Two electrons on a sphere, between two solvable couplings

Two electrons on the surface of a sphere in ℝ³ have H = −½(∇₁² + ∇₂²) + V, with V = 5/r along the chord r, for unit radius. For a radius of 5 bohr the energy is E/25 hartree. E is the lowest level of symmetry ¹P°, whose states are functions of r times z₁ + z₂.

Bounds are rounded outwards (lower ones down, upper ones up), and λ's fraction of the way between the solvable couplings is rounded down. Relative errors come from the printed numbers.

Write the state as f(r) times the free state with orbital momenta 0 and 1. On f, H = 1 + K + V, and means ⟨…⟩ have the weight r(4 − r²) on [0, 2]. Here Krᵏ = ¼k(k + 4) rᵏ − k² rᵏ⁻². With V = λ/r and ε = E − 1, f = Σcₖrᵏ needs k²cₖ = λcₖ₋₁ + [¼(k − 2)(k + 2) − ε]cₖ₋₂, with c₀ = 1.

To end at degree 2 the series needs ε = 3, and then c₁ = λ, c₂ = −3/4 + (1/4)λ² and c₃ = −(5/18)λ + (1/36)λ³. The largest zero of c₃, λ² = 10, λ ≈ 3.16228, gives the nodeless ground state f ≈ 1 + 3.162r + 1.750r².

To end at degree 3 the series needs ε = 21/4, and then c₁ = λ, c₂ = −21/16 + (1/4)λ², c₃ = −(85/144)λ + (1/36)λ³ and c₄ = 189/1024 − (83/1152)λ² + (1/576)λ⁴. The largest zero of c₄, λ² = 83/4 + √(1297/4), λ ≈ 6.22551, gives likewise f ≈ 1 + 6.226r + 8.377r² + 3.027r³.

ε(λ) is concave, being a minimum of linear functions, and λ = 5 lies at least 0.59992 of the way from 3.16228 to 6.22551, so ε ≥ 3 + 0.59992 × 9/4 ≥ 4.349. The two exact states, used as trial states, give the tangents 3 + 1.83772 × 0.78327 ≤ 4.440 and 21/4 − 1.22551 × 0.70016 ≤ 4.392, whose slopes are their means of 1/r.

At λ = 5 itself, take ε = 4.2, the best from a scan, and stop at degree 3, working with exact coefficients and rounding only for display:
f ≈ 1 + 5r + 5.2r² + 1.25r³
(K + V − 4.2)f ≈ 0.01000r² + 1.313r³.
Both are positive, so Barta gives ε ≥ 4.2.
With 6 and degree 2:
f ≈ 1 + 5r + 4.75r²
(K + V − 6)f ≈ −14.25r².
Their signs differ everywhere, so the mean energy is lower and ε ≤ 6.

⟨Krᵏ⟩ = 0 and ⟨r⟩ = 16/15 give ⟨r²⟩ = 4/3, ⟨r³⟩ = 64/35, ⟨r⁴⟩ = 8/3, ⟨r⁵⟩ = 256/63 and ⟨r⁶⟩ = 32/5. So Barta's unrounded f has ⟨f²⟩ ≈ 326.79, mean 4.2 + 0.178793 and variance 0.00210. The series ends at degree 4 with one change of sign at λ ≈ 4.232, where the second level is therefore at least 8, and it rises with λ, so Temple subtracts 0.00210/(8 − 4.378793).

Against the estimate ε ≈ 4.37831366 from 14 powers:
method | ε | relative error
chord | ≥ 4.349 | 0.67%
series of degree 3 | ≥ 4.2 | 4.1%
Temple | ≥ 4.37821 | 0.0024%
better tangent | ≤ 4.392 | 0.31%
series of degree 2 | ≤ 6 | 37%
mean of Barta's f | ≤ 4.37880 | 0.011%
Hence 5.37821 ≤ E ≤ 5.37880.